Three different atoms in a one-dimensional trap

Atoms A, B and C of masses 3, 1 and 6 move on a continuous line, each in a harmonic trap with ħ = ω = 1. Pairs repel by gδ(x − x′), with g(AB) = 1, g(AC) = 1 and g(BC) = 10. E is the third level of even parity of the internal motion, without the centre of mass's ½.

Bounds are rounded outwards (lower ones down, upper ones up). Gaps come from the printed numbers.

In mass-scaled coordinates this is a plane oscillator, where a pair of reduced mass μ makes a δ line of strength γ = g√μ: 1√(3/4) = 0.86603 for AB, 1√2 = 1.4142 for AC and 10√(6/7) = 9.2582 for BC. Each ordering fills a wedge of angle φ, with cos²φ = (3/4) × 2/3² = 1/6 (65.91°) for BAC, cos²φ = (3/4) × (6/7)/1² = 9/14 (36.70°) for ABC and cos²φ = 2 × (6/7)/6² = 1/21 (77.40°) for ACB. Free levels are 1, 3, 3, 3, 5, 5, 5, 5, …, and hard cores on all three pairs give 3 + 180°/77.40° in ACB, so 3 ≤ E ≤ 5.326.

In the free states with (2, 0), (1, 1) and (0, 2) quanta along and across AB, √π V = 0.86603 × [[1, 0, 0], [0, 0, 0], [0, 0, 1/2]] + 1.4142 × [[3/8, −0.1318, 5/24], [−0.1318, 5/12, 0.3953], [5/24, 0.3953, 17/24]] + 9.2582 × [[187/392, −0.3146, 135/392], [−0.3146, 135/196, −0.0242], [135/392, −0.0242, 131/392]] ≈ [[5.813, −3.099, 3.483], [−3.099, 6.966, 0.335], [3.483, 0.335, 4.529]], with eigenvalues 0.739, 6.197 and 10.372, so first order estimates 3 + 6.197/√π = 6.496, beyond even the hard-core value.

Weinstein weakens each line by letting it act on only n Hermite modes. With G their free resolvent, each negative eigenvalue of 1/γ + G(ε) is a level lifted above ε. Take ε = 3.3 and the mode exp(−x²/2), which leaves 2.8 for the motion across. On one line G = Γ(−1.15)/2Γ(−0.65) = −0.8232. Between lines √π G = Σⱼ C(2j, j) 4⁻ʲ cos²ʲφ/(2j + 1 − ε):
AB and AC: −1/2.3 − (1/12)/0.3 + (1/96)/1.7 + (5/3456)/3.7 + 0.000211/5.7 + …, so the whole series gives G = −0.3983
AB and BC: −1/2.3 − (9/28)/0.3 + (243/1568)/1.7 + 0.0830/3.7 + 0.0467/5.7 + …, so G = −0.7772
AC and BC: −1/2.3 − (1/42)/0.3 + (1/1176)/1.7 + 3.37×10⁻⁵/3.7 + 1.41×10⁻⁶/5.7 + …, so G = −0.2898.
On AB, AC and BC, 1/γ + G = [[1.1547 − 0.8232, −0.3983, −0.7772], [−0.3983, 0.7071 − 0.8232, −0.2898], [−0.7772, −0.2898, 0.1080 − 0.8232]], with eigenvalues −1.30, −0.0037 and 0.802. Of four free levels under 3.3, two can stay, so E ≥ 3.3. At 3.35, [[0.476, −0.371, −0.684], [−0.371, 0.029, −0.278], [−0.684, −0.278, −0.571]] lifts one of four, too few.

Rayleigh–Ritz with polynomials in each wedge's polar coordinates gives upper bounds. Gaps are relative to the shift from 3, about 1.39.
n | trial functions | lower | upper | gap | time
1 | hard cores | 3.30 | 5.33 | 146% | 0.12 s
2 | 19 | 4.16 | 4.55 | 28% | 0.14 s
4 | 61 | 4.3930 | 4.3946 | 0.12% | 0.18 s
8 | 127 | 4.39429 | 4.39449 | 0.014% | 0.27 s
16 | 271 | 4.394433 | 4.394482 | 0.0035% | 0.54 s
32 | 433 | 4.394467 | 4.394482 | 0.0011% | 1.4 s
So 4.394467 ≤ E ≤ 4.394482. Eight modes give 4.108 without AB (whose trial ⟨V⟩ is 0.249), 3.947 without AC (whose trial ⟨V⟩ is 0.182) and 3.535 without BC (whose trial ⟨V⟩ is 0.146).

The same methods enclose the other low levels of this symmetry.
level | free | bounds (lower at n = 8) | all cores hard
lowest | 1 | [2.5499, 2.5513] | 1 + 180°/77.40° ≈ 3.326 in ACB
second | 3 | [3.233445, 3.233449] | 1 + 180°/65.91° ≈ 3.731 in BAC
fourth | 3 | [4.4411, 4.4449] | 1 + 360°/77.40° ≈ 5.651 in ACB
fifth | 5 | [5.216013, 5.216027] | 3 + 180°/65.91° ≈ 5.731 in BAC
sixth | 5 | [5.263262, 5.263288] | 1 + 180°/36.70° ≈ 5.905 in ABC

Scaling all couplings:
g(AB), g(AC), g(BC) | lower at n = 16 | upper
0.1, 0.1, 1 | 3.323223 | 3.323241
0.5, 0.5, 5 | 4.019509 | 4.019606
2, 2, 20 | 4.78996 | 4.79088
10, 10, 100 | 5.24586 | 5.24615